A biaxial molecular magnet of spin 6 in a field along its medium axis: bounds from sums of squares

A giant spin has the anisotropy D S_z² + E′(S_x² − S_y²), with D = −1 and E′ = −0.1, so that z is its easy axis and y its hard one. The Zeeman field is (3, 0, 0). On the 13 states of S = 6, with [S_x, S_y] = iS_z,
H = −0.1 S_x² + 0.1 S_y² − S_z² − 3 S_x.
Bound the lowest eigenvalue E.

Bounds are rounded outwards (lower ones down, upper ones up). Gaps and percentages come from the printed numbers, unless stated otherwise.

A coherent state along the unit vector n has ⟨S_x²⟩ = 33 n_x² + 3, so ⟨H⟩ = −3.3 n_x² + 3.3 n_y² − 33 n_z² − 18 n_x − 3. At n = (0.3, 0, √0.91), E ≤ −38.7270. At the unrounded minimum the curvatures of ⟨H⟩/S are 8.991 and 12.10, so harmonic fluctuations would lower its −38.72727 by (√12.10 − √8.991)²/4, to −38.78487 (uncertified). With m the projection on the unrounded best n, the states m = 5 and 4 lie 10.5 and 19.3 above m = 6, and |⟨6|H|4⟩| ≈ 1.15. Mixing m ≥ 4 gives E ≤ −38.79568, m ≥ 2 gives E ≤ −38.79796 and m ≥ −2 gives E ≤ −38.79811.

Berezin–Lieb. H is an integral over coherent-state projectors, which resolve the identity, of a function found by S_x → 7 n_x and S_x² → 7·7.5 n_x² − 3.5. So E is at least that function's minimum on the sphere. The function is −5.25 n_x² + 5.25 n_y² − 52.5 n_z² − 21 n_x + 3.5. Adding 52.5 (n² − 1) and completing squares, E ≥ 3.5 − 52.5 − 10.5²/47.25 ≥ −51.3334.

Real squares. Adding 1 times the Casimir S_x² + S_y² + S_z² = 42 gives H + 42 = 0.9 S_x² + 1.1 S_y² − 3 S_x. Completing each square, E ≥ −42 − 1.5²/0.9 ≥ −44.5000. Equality would need the sharp values S_x ≈ 1.67 and S_y = 0, against ΔS_y ΔS_z ≥ |⟨S_x⟩|/2 ≈ 0.835.

Complex squares are positive too, and bring in the commutators:
A = 0.9005 S_x − 1.4885, A†A = 0.81090025 S_x² − 2.6807885 S_x + 2.21563225,
B = 0.0005 S_z − 0.023 iS_y, B†B = 0.000529 S_y² + 0.00000025 S_z² − 0.0000115 S_x.
With 1.0005 times the Casimir,
H + 42.021 = 0.9005 S_x² + 1.1005 S_y² + 0.0005 S_z² − 3 S_x = A†A/0.9005 + B†B/0.0005 + r S_y² − 1.4885²/0.9005,
where r = 1.1005 − 0.023²/0.0005 ≈ 0.043 > 0. So E ≥ −42.021 − 1.4885²/0.9005 ≥ −44.4815.

Diagonalization gives E ≤ −38.799830, which is about 0.0726 below the best coherent state's −38.72727. Gaps are shares of that 0.0726. The ground state's unrounded moments give ⟨A†A/0.9005⟩ ≈ 2.9, ⟨B†B/0.0005⟩ ≈ 2.6 and ⟨r S_y²⟩ ≈ 0.11. The harmonic estimate is too high by 21%. The best sums of squares of polynomials of degree d in the spin give these bounds, beside the (uncertified) moments of their dual solutions. Each row has its own certificate, which isn't printed, so d = 1 can beat the rounded squares above.
d | operators | E ≥ | gap | ⟨S_x²⟩ | ⟨S_y²⟩ | ⟨S_z²⟩ | ⟨S_x⟩ | time
1 | 4 | −44.480688 | 7825% | 2.73 | 0.02 | 39.25 | 1.65 | 20 ms
2 | 9 | −38.835690 | 49% | 6.90 | 2.35 | 32.75 | 1.88 | 50 ms
3 | 16 | −38.801864 | 2.8% | 6.68 | 2.51 | 32.82 | 1.86 | 0.1 s
4 | 25 | −38.799846 | 0.022% | 6.66 | 2.52 | 32.83 | 1.85 | 0.4 s
exact | – | −38.799831 | – | 6.66 | 2.52 | 32.83 | 1.85 | –

For other spins, with the linear terms multiplied by S/6, the energy, that scale and each method's gap are below. The row S = 6 uses the figures above, and the others unrounded ones.
S | E ≤ | scale | Berezin–Lieb | real squares | d = 1 | d = 2
3 | −9.8509 | 0.101 | 6642% | 2748% | 2732% | 16%
6 | −38.7998 | 0.0726 | 17264% | 7851% | 7825% | 49%
12 | −154.5603 | 0.126 | 19168% | 9110% | 9093% | 23%
24 | −617.0892 | 0.238 | 19787% | 9619% | 9610% | 11%